A nuclear rotor with a frozen quasiparticle at spin 25/2: bounds from sums of squares

A rigid core with rotational constants a_k = 6, 1, 3 carries a fixed angular momentum j = (0, 0, 11/2). Its energy is Σ a_k (S_k − j_k)², less the constant 90.75. On the 26 states of S = 25/2, with [S_x, S_y] = iS_z,
H = 6 S_x² + S_y² + 3 S_z² − 33 S_z.
Bound the lowest eigenvalue E.

Bounds are rounded outwards (lower ones down, upper ones up). Gaps and percentages come from the printed numbers, unless stated otherwise.

A coherent state along the unit vector n has ⟨S_x²⟩ = 150 n_x² + 6.25, so ⟨H⟩ = 900 n_x² + 150 n_y² + 450 n_z² − 412.5 n_z + 62.5. At n = (0, √0.5239, 0.69), E ≤ 70.8. At the unrounded minimum the curvatures of ⟨H⟩/S are 25.31 and 120.0, so harmonic fluctuations would lower its 70.70 by (√120.0 − √25.31)²/4, to 61.93 (uncertified). With m the projection on the unrounded best n, the states m = 23/2 and 21/2 lie 72.7 and 141 above m = 25/2, and |⟨25/2|H|21/2⟩| ≈ 34.2. Mixing m ≥ 21/2 gives E ≤ 62.84, m ≥ 17/2 gives E ≤ 61.26, m ≥ 9/2 gives E ≤ 60.32 and m ≥ −7/2 gives E ≤ 59.54.

Berezin–Lieb. H is an integral over coherent-state projectors, which resolve the identity, of a function found by S_x → 13.5 n_x and S_x² → 13.5·14 n_x² − 6.75. So E is at least that function's minimum on the sphere. The function is 1134 n_x² + 189 n_y² + 567 n_z² − 445.5 n_z − 67.5. Adding −189 (n² − 1) and completing squares, E ≥ −67.5 + 189 − 222.75²/378 ≥ −9.8.

Real squares. Adding −1 times the Casimir S_x² + S_y² + S_z² = 168.75 gives H − 168.75 = 5 S_x² + 2 S_z² − 33 S_z. Completing each square, E ≥ 168.75 − 16.5²/2 ≥ 32.6. Equality would need the sharp values S_x = 0 and S_z = 8.25, against ΔS_x ΔS_y ≥ |⟨S_z⟩|/2 = 4.125.

Complex squares are positive too, and bring in the commutators:
A = 5.01 S_x + 0.2 iS_y, A†A = 25.1001 S_x² + 0.04 S_y² − 1.002 S_z,
B = 2.01 S_z − 16.4, B†B = 4.0401 S_z² − 65.928 S_z + 268.96.
With −0.99 times the Casimir,
H − 167.0625 = 5.01 S_x² + 0.01 S_y² + 2.01 S_z² − 33 S_z = A†A/5.01 + B†B/2.01 + r S_y² − 16.4²/2.01,
where r = 0.01 − 0.2²/5.01 ≈ 0.0020 > 0. So E ≥ 167.0625 − 16.4²/2.01 ≥ 33.25.

Diagonalization gives E ≤ 57.7362, which is about 13.0 below the best coherent state's 70.70. Gaps are shares of that 13.0. The ground state's unrounded moments give ⟨A†A/5.01⟩ ≈ 6.2, ⟨B†B/2.01⟩ ≈ 18 and ⟨r S_y²⟩ ≈ 0.14. The harmonic estimate is too high by 32%. The best sums of squares of polynomials of degree d in the spin give these bounds, beside the (uncertified) moments of their dual solutions. Each row has its own certificate, which isn't printed, so d = 1 can beat the rounded squares above.
d | operators | E ≥ | gap | ⟨S_x²⟩ | ⟨S_y²⟩ | ⟨S_z²⟩ | ⟨S_z⟩ | time
1 | 4 | 33.4570 | 187% | 0.16 | 101.89 | 66.70 | 8.17 | 20 ms
2 | 9 | 56.7766 | 7.4% | 1.52 | 71.25 | 95.97 | 9.44 | 60 ms
3 | 16 | 57.7104 | 0.20% | 1.52 | 68.35 | 98.88 | 9.59 | 0.2 s
4 | 25 | 57.7360 | 0.0015% | 1.50 | 68.13 | 99.11 | 9.60 | 0.5 s
exact | – | 57.7361 | – | 1.50 | 68.13 | 99.12 | 9.60 | –

For other spins, with the linear terms multiplied by S/12.5, the energy, that scale and each method's gap are below. The row S = 25/2 uses the figures above, and the others unrounded ones.
S | E ≤ | scale | Berezin–Lieb | real squares | d = 1 | d = 2
3 | 8.9 | 4.29 | 414% | 108% | 96% | 0.15%
6 | 20.5 | 8.31 | 388% | 118% | 110% | 0.84%
25/2 | 57.8 | 13.0 | 520% | 193% | 187% | 7.4%
25 | 162.7 | 19.2 | 717% | 297% | 292% | 16%
50 | 489.1 | 35.9 | 764% | 326% | 323% | 9.4%